From DQG towards DQG+T1+T2, one inequality at a time: BeNH with Be–N–H at 135°, (4e, 5o)

The model geometry is linear, with these bond lengths in Å: Be–N 1.36; N–H 1.00. From there the angle Be–N–H is set to 135°. H is the Coulomb Hamiltonian of 4 electrons in the 5 natural orbitals of a ¹A′ CASSCF/cc-pVDZ solution, with 4 inner orbitals (4 a′) kept full. This finite model is defined by its integrals in double precision, and its lower bounds say nothing about the continuum.

Orbitals (Cs labels; main atomic weights; outer means beyond the valence shells):
1 (a″): π(Be–N); N 2p 82%, Be 2p 17%
2 (a′): mixed; N 2p 70%, Be 2s 15%
3 (a′): σ*(Be–N); Be 2s 41%, N 2p 29%
4 (a″): π*(Be–N); Be 2p 78%, N 2p 17%
5 (a′): outer N p

The determinant Φ with occupations |22000⟩ lies at −69.5325 hartree. E is H's lowest singlet eigenvalue, in millihartree (mEh) from there, and −E will be called the correlation energy. Starting from the DQG lower bound, how much does each short violated inequality of type T1 or T2 buy?

Energy bounds are rounded outwards (lower ones down, upper ones up). The gaps and percentages that follow come from the printed numbers.

⟨H⟩ is linear in the one- and two-electron density matrices (the moments), so its minimum under conditions that every state obeys is a lower bound, here certified in interval arithmetic. The minimizing moments are called the optimum. With annihilators a, occupations n = a†a and their total N, ⟨B†B⟩ ≥ 0 for any linear combination B of monomials aa (D), a†a† (Q) or a†a (G). For aaa (T1) or a†aa (T2), the three-electron terms cancel in ⟨B†B + BB†⟩ ≥ 0. The moments are spin-invariant, and obey the sum rules ⟨X(N − 4)⟩ = ⟨XS_z⟩ = 0 for X = 1 or a†a.

Full CI (28 ¹A′ functions) gives a state Ψ with the leading weights |22000⟩ 0.899, |20200⟩ 0.055, |11110⟩ 0.025, |02020⟩ 0.012, |10210⟩ 0.0020, |00220⟩ 0.0015 and occupations 1.941, 1.851, 0.145, 0.059, 0.004. Ψ proves E ≤ −86.086 and is numerically exact, so a lower bound's gap to that is its own slack. DQG gives E ≥ −90.76, a gap of 5.4% of the correlation energy, and DQG+T1+T2 gives E ≥ −86.331 (0.28%, in 0.3 s). Each step below finds a few monomials that expose a violation in the last optimum, imposes the condition on all their combinations (a small block of its matrix), and minimizes again. Progress is given as a share of the way from DQG to DQG+T1+T2. Moments are uncertified, and those of the DQG optimum include the occupations 1.926, 1.832, 0.170, 0.066, 0.006.

Step 1. The optimum violates T2 on orbitals 1 [π(Be–N)], 2 [mixed] and 4 [π*(Be–N)]. Take B₁ = a†₄↓a₄↑a₁↑ and B₂ = a†₂↓a₂↑a₁↑ (braces are anticommutators).
rounded mean of | Ψ | DQG
{B₁†, B₁} = n₁↑n₄↑(1−n₄↓) + (1−n₁↑)(1−n₄↑)n₄↓ = n₄↓ + n₁↑n₄↑ − n₁↑n₄↓ − n₄↑n₄↓ | 0.0035 | 0.0027
{B₂†, B₂} = n₁↑n₂↑(1−n₂↓) + (1−n₁↑)(1−n₂↑)n₂↓ | 0.0057 | 0.0025
{B₁†, B₂} = [n₁↑ + (1−n₁↑)]a†₂↓a†₄↑a₄↓a₂↑ = a†₂↓a†₄↑a₄↓a₂↑ | 0.0042 | 0.0059
In the last column the cross term's size exceeds the Cauchy–Schwarz limit √(0.0027×0.0025) = 0.0026. For B = B₁ − B₂, ⟨B†B + BB†⟩ = 0.0027 + 0.0025 − 2×0.0059 = −0.0066, against 0.0008 in Ψ. Then E ≥ −90.53, up by 0.23, and 5.2% of the way.

Step 2. The optimum violates T1 on orbitals 1 [π(Be–N)], 2 [mixed], 3 [σ*(Be–N)] and 4 [π*(Be–N)]. Take B₁ = a₃↓a₂↑a₁↑ and B₂ = a₄↑a₁↓a₁↑.
rounded mean of | Ψ | after step 1
{B₁†, B₁} = n₁↑n₂↑n₃↓ + (1−n₁↑)(1−n₂↑)(1−n₃↓) = 1 − n₁↑ − n₂↑ − n₃↓ + n₁↑n₂↑ + n₁↑n₃↓ + n₂↑n₃↓ | 0.0059 | 0.0064
{B₂†, B₂} = n₁↑n₁↓n₄↑ + (1−n₁↑)(1−n₁↓)(1−n₄↑) | 0.0011 | −0.0001
{B₁†, B₂} = [n₁↑ + (1−n₁↑)]a†₂↑a†₃↓a₄↑a₁↓ = a†₂↑a†₃↓a₄↑a₁↓ | 0.0024 | 0.0043
The last column's −0.0001 for B₂ is already impossible, and the cross term makes it worse. For B = B₁ − 2B₂, ⟨B†B + BB†⟩ = 0.0064 − 4×0.0001 − 4×0.0043 = −0.0112, against 0.0007 in Ψ. Then E ≥ −90.35, up by 0.18, and 9.3% of the way.

Step 3. The optimum violates T2 on orbitals 1 [π(Be–N)], 2 [mixed], 3 [σ*(Be–N)] and 4 [π*(Be–N)]. Take B₁ = a†₂↓a₄↑a₁↑ and B₂ = a†₃↓a₄↑a₁↑.
rounded mean of | Ψ | after step 2
{B₁†, B₁} = n₁↑(1−n₂↓)n₄↑ + (1−n₁↑)n₂↓(1−n₄↑) = n₂↓ − n₁↑n₂↓ + n₁↑n₄↑ − n₂↓n₄↑ | 0.0011 | 0.0008
{B₂†, B₂} = n₁↑(1−n₃↓)n₄↑ + (1−n₁↑)n₃↓(1−n₄↑) | 0.0011 | 0.0004
{B₁†, B₂} = −[n₁↑n₄↑ − (1−n₁↑)(1−n₄↑)]a†₃↓a₂↓ = (1 − n₁↑ − n₄↑)a†₃↓a₂↓ | 0.0000 | −0.0014
In the last column the cross term's size exceeds the Cauchy–Schwarz limit √(0.0008×0.0004) = 0.0006. For B = B₁ + B₂, ⟨B†B + BB†⟩ = 0.0008 + 0.0004 − 2×0.0014 = −0.0016, against 0.0022 in Ψ. Then E ≥ −90.33, up by 0.02, and 9.7% of the way.

Step 4. The optimum violates T2 on orbitals 1 [π(Be–N)], 2 [mixed], 3 [σ*(Be–N)] and 4 [π*(Be–N)]. Take B₁ = a†₂↓a₃↑a₁↑, B₂ = a†₂↓a₄↑a₂↑ and B₃ = a†₂↓a₂↑a₁↑.
rounded mean of | Ψ | after step 3
{B₁†, B₁} = n₁↑(1−n₂↓)n₃↑ + (1−n₁↑)n₂↓(1−n₃↑) = n₂↓ − n₁↑n₂↓ + n₁↑n₃↑ − n₂↓n₃↑ | 0.0692 | 0.0806
{B₂†, B₂} = n₂↑(1−n₂↓)n₄↑ + (1−n₂↑)n₂↓(1−n₄↑) | 0.0175 | 0.0172
{B₃†, B₃} = n₁↑n₂↑(1−n₂↓) + (1−n₁↑)(1−n₂↑)n₂↓ | 0.0057 | 0.0049
{B₁†, B₂} = [(1−n₂↓) + n₂↓]a†₁↑a†₃↑a₄↑a₂↑ = a†₁↑a†₃↑a₄↑a₂↑ | −0.0322 | −0.0364
{B₁†, B₃} = [n₁↑(1−n₂↓) − (1−n₁↑)n₂↓]a†₃↑a₂↑ = (n₁↑ − n₂↓)a†₃↑a₂↑ | −0.0020 | −0.0041
{B₂†, B₃} = −[n₂↑(1−n₂↓) − (1−n₂↑)n₂↓]a†₄↑a₁↑ = −(n₂↑ − n₂↓)a†₄↑a₁↑ | 0.0000 | −0.0020
For B = B₁ + 2B₂ + B₃, the last column gives ⟨B†B + BB†⟩ = 0.0806 + 4×0.0172 + 0.0049 − 4×0.0364 − 2×0.0041 − 4×0.0020 = −0.0075, against 0.0121 in Ψ. Then E ≥ −90.30, up by 0.03, and 10% of the way.

Step 5. The optimum violates T2 on orbitals 1 [π(Be–N)], 2 [mixed], 3 [σ*(Be–N)] and 4 [π*(Be–N)]. Take B₁ = a†₁↓a₂↑a₁↑, B₂ = a†₂↓a₄↑a₁↑ and B₃ = a†₃↓a₄↑a₁↑.
rounded mean of | Ψ | after step 4
{B₁†, B₁} = n₁↑(1−n₁↓)n₂↑ + (1−n₁↑)n₁↓(1−n₂↑) = n₁↓ − n₁↑n₁↓ + n₁↑n₂↑ − n₁↓n₂↑ | 0.0072 | 0.0078
{B₂†, B₂} = n₁↑(1−n₂↓)n₄↑ + (1−n₁↑)n₂↓(1−n₄↑) | 0.0011 | 0.0015
{B₃†, B₃} = n₁↑(1−n₃↓)n₄↑ + (1−n₁↑)n₃↓(1−n₄↑) | 0.0011 | 0.0010
{B₁†, B₂} = [n₁↑ + (1−n₁↑)]a†₂↑a†₂↓a₄↑a₁↓ = a†₂↑a†₂↓a₄↑a₁↓ | 0.0005 | 0.0009
{B₁†, B₃} = [n₁↑ + (1−n₁↑)]a†₂↑a†₃↓a₄↑a₁↓ = a†₂↑a†₃↓a₄↑a₁↓ | 0.0024 | 0.0031
{B₂†, B₃} = −[n₁↑n₄↑ − (1−n₁↑)(1−n₄↑)]a†₃↓a₂↓ = (1 − n₁↑ − n₄↑)a†₃↓a₂↓ | 0.0000 | −0.0012
For B = B₁ − B₂ − 2B₃, the last column gives ⟨B†B + BB†⟩ = 0.0078 + 0.0015 + 4×0.0010 − 2×0.0009 − 4×0.0031 − 4×0.0012 = −0.0057, against 0.0021 in Ψ. Then E ≥ −90.17, up by 0.13, and 13% of the way.

Step 6. The optimum violates T2 on orbitals 1 [π(Be–N)], 3 [σ*(Be–N)] and 4 [π*(Be–N)]. Take B₁ = a†₃↓a₄↑a₃↑ and B₂ = a†₁↓a₄↑a₁↑.
rounded mean of | Ψ | after step 5
{B₁†, B₁} = n₃↑(1−n₃↓)n₄↑ + (1−n₃↑)n₃↓(1−n₄↑) = n₃↓ − n₃↑n₃↓ + n₃↑n₄↑ − n₃↓n₄↑ | 0.0060 | 0.0048
{B₂†, B₂} = n₁↑(1−n₁↓)n₄↑ + (1−n₁↑)n₁↓(1−n₄↑) | 0.0035 | 0.0034
{B₁†, B₂} = [n₄↑ + (1−n₄↑)]a†₁↓a†₃↑a₃↓a₁↑ = a†₁↓a†₃↑a₃↓a₁↑ | 0.0041 | 0.0046
In the last column the cross term's size exceeds the Cauchy–Schwarz limit √(0.0048×0.0034) = 0.0040. For B = B₁ − B₂, ⟨B†B + BB†⟩ = 0.0048 + 0.0034 − 2×0.0046 = −0.0010, against 0.0013 in Ψ. Then E ≥ −90.17, with no visible gain.

Step 7. The optimum violates T2 on orbitals 1 [π(Be–N)], 2 [mixed], 3 [σ*(Be–N)] and 4 [π*(Be–N)]. Take B₁ = a†₃↓a₂↑a₁↑, B₂ = a†₂↓a₂↑a₁↑, B₃ = a†₄↓a₄↑a₁↑ and B₄ = a†₁↓a₄↑a₁↑.
rounded mean of | Ψ | after step 6
{B₁†, B₁} = n₁↑n₂↑(1−n₃↓) + (1−n₁↑)(1−n₂↑)n₃↓ = n₃↓ + n₁↑n₂↑ − n₁↑n₃↓ − n₂↑n₃↓ | 0.9019 | 0.8911
{B₂†, B₂} = n₁↑n₂↑(1−n₂↓) + (1−n₁↑)(1−n₂↑)n₂↓ | 0.0057 | 0.0052
{B₃†, B₃} = n₁↑n₄↑(1−n₄↓) + (1−n₁↑)(1−n₄↑)n₄↓ | 0.0035 | 0.0039
{B₄†, B₄} = n₁↑(1−n₁↓)n₄↑ + (1−n₁↑)n₁↓(1−n₄↑) | 0.0035 | 0.0037
{B₁†, B₂} = −[n₁↑n₂↑ − (1−n₁↑)(1−n₂↑)]a†₂↓a₃↓ = (1 − n₁↑ − n₂↑)a†₂↓a₃↓ | −0.0087 | −0.0200
{B₁†, B₃} = [n₁↑ + (1−n₁↑)]a†₂↑a†₄↓a₄↑a₃↓ = a†₂↑a†₄↓a₄↑a₃↓ | −0.0008 | −0.0012
{B₁†, B₄} = −[n₁↑ + (1−n₁↑)]a†₁↓a†₂↑a₄↑a₃↓ = −a†₁↓a†₂↑a₄↑a₃↓ | 0.0409 | 0.0449
{B₂†, B₃} = [n₁↑ + (1−n₁↑)]a†₂↑a†₄↓a₄↑a₂↓ = a†₂↑a†₄↓a₄↑a₂↓ | 0.0042 | 0.0045
{B₂†, B₄} = −[n₁↑ + (1−n₁↑)]a†₁↓a†₂↑a₄↑a₂↓ = −a†₁↓a†₂↑a₄↑a₂↓ | 0.0000 | 0.0011
{B₃†, B₄} = −[n₁↑n₄↑ − (1−n₁↑)(1−n₄↑)]a†₁↓a₄↓ = (1 − n₁↑ − n₄↑)a†₁↓a₄↓ | 0.0000 | −0.0008
For B = B₁ + 9B₂ − 9B₃ − 9B₄, the last column gives ⟨B†B + BB†⟩ = 0.8911 + 81×0.0052 + 81×0.0039 + 81×0.0037 − 18×0.0200 + 18×0.0012 − 18×0.0449 − 162×0.0045 − 162×0.0011 − 162×0.0008 = −0.2555, against 0.3718 in Ψ. Then E ≥ −90.05, up by 0.12, and 16% of the way.

Step 8. The optimum violates T2 on orbitals 1 [π(Be–N)], 2 [mixed], 3 [σ*(Be–N)] and 4 [π*(Be–N)]. Take B₁ = a†₂↓a₃↑a₁↑, B₂ = a†₂↓a₄↑a₂↑ and B₃ = a†₁↓a₃↑a₂↑.
rounded mean of | Ψ | after step 7
{B₁†, B₁} = n₁↑(1−n₂↓)n₃↑ + (1−n₁↑)n₂↓(1−n₃↑) = n₂↓ − n₁↑n₂↓ + n₁↑n₃↑ − n₂↓n₃↑ | 0.0692 | 0.0797
{B₂†, B₂} = n₂↑(1−n₂↓)n₄↑ + (1−n₂↑)n₂↓(1−n₄↑) | 0.0175 | 0.0169
{B₃†, B₃} = (1−n₁↓)n₂↑n₃↑ + n₁↓(1−n₂↑)(1−n₃↑) | 0.0024 | 0.0023
{B₁†, B₂} = [(1−n₂↓) + n₂↓]a†₁↑a†₃↑a₄↑a₂↑ = a†₁↑a†₃↑a₄↑a₂↑ | −0.0322 | −0.0362
{B₁†, B₃} = −[n₃↑ + (1−n₃↑)]a†₁↑a†₁↓a₂↓a₂↑ = −a†₁↑a†₁↓a₂↓a₂↑ | −0.0082 | −0.0067
{B₂†, B₃} = −[n₂↑ + (1−n₂↑)]a†₁↓a†₄↑a₃↑a₂↓ = −a†₁↓a†₄↑a₃↑a₂↓ | 0.0043 | 0.0049
For B = B₁ + 3B₂ − 2B₃, the last column gives ⟨B†B + BB†⟩ = 0.0797 + 9×0.0169 + 4×0.0023 − 6×0.0362 + 4×0.0067 − 12×0.0049 = −0.0082, against 0.0243 in Ψ. Then E ≥ −90.03, up by 0.02, and 16% of the way.

Some later steps, taken in the same way:
step | type | the block's lowest eigenvalue | E ≥ | of the way | gap over −E
10 | T2 | −0.00071 | −89.97 | 18% | 4.5%
15 | T2 | −0.00032 | −89.90 | 19% | 4.4%
20 | T1 | −0.00034 | −89.77 | 22% | 4.3%
30 | T2 | −0.000025 | −89.72 | 23% | 4.2%

At step 10, withdrawing the block of step 1, 2, 3, 4, 5, 6, 7 or 8 would cost under 0.01, under 0.01, under 0.01, under 0.01, 0.02, under 0.01, 0.11 or 0.04 mEh. After step 30 the search finds nothing more to add. After step 30, the whole matrices still have an eigenvalue of −0.0025 in T1 and −0.0066 in T2.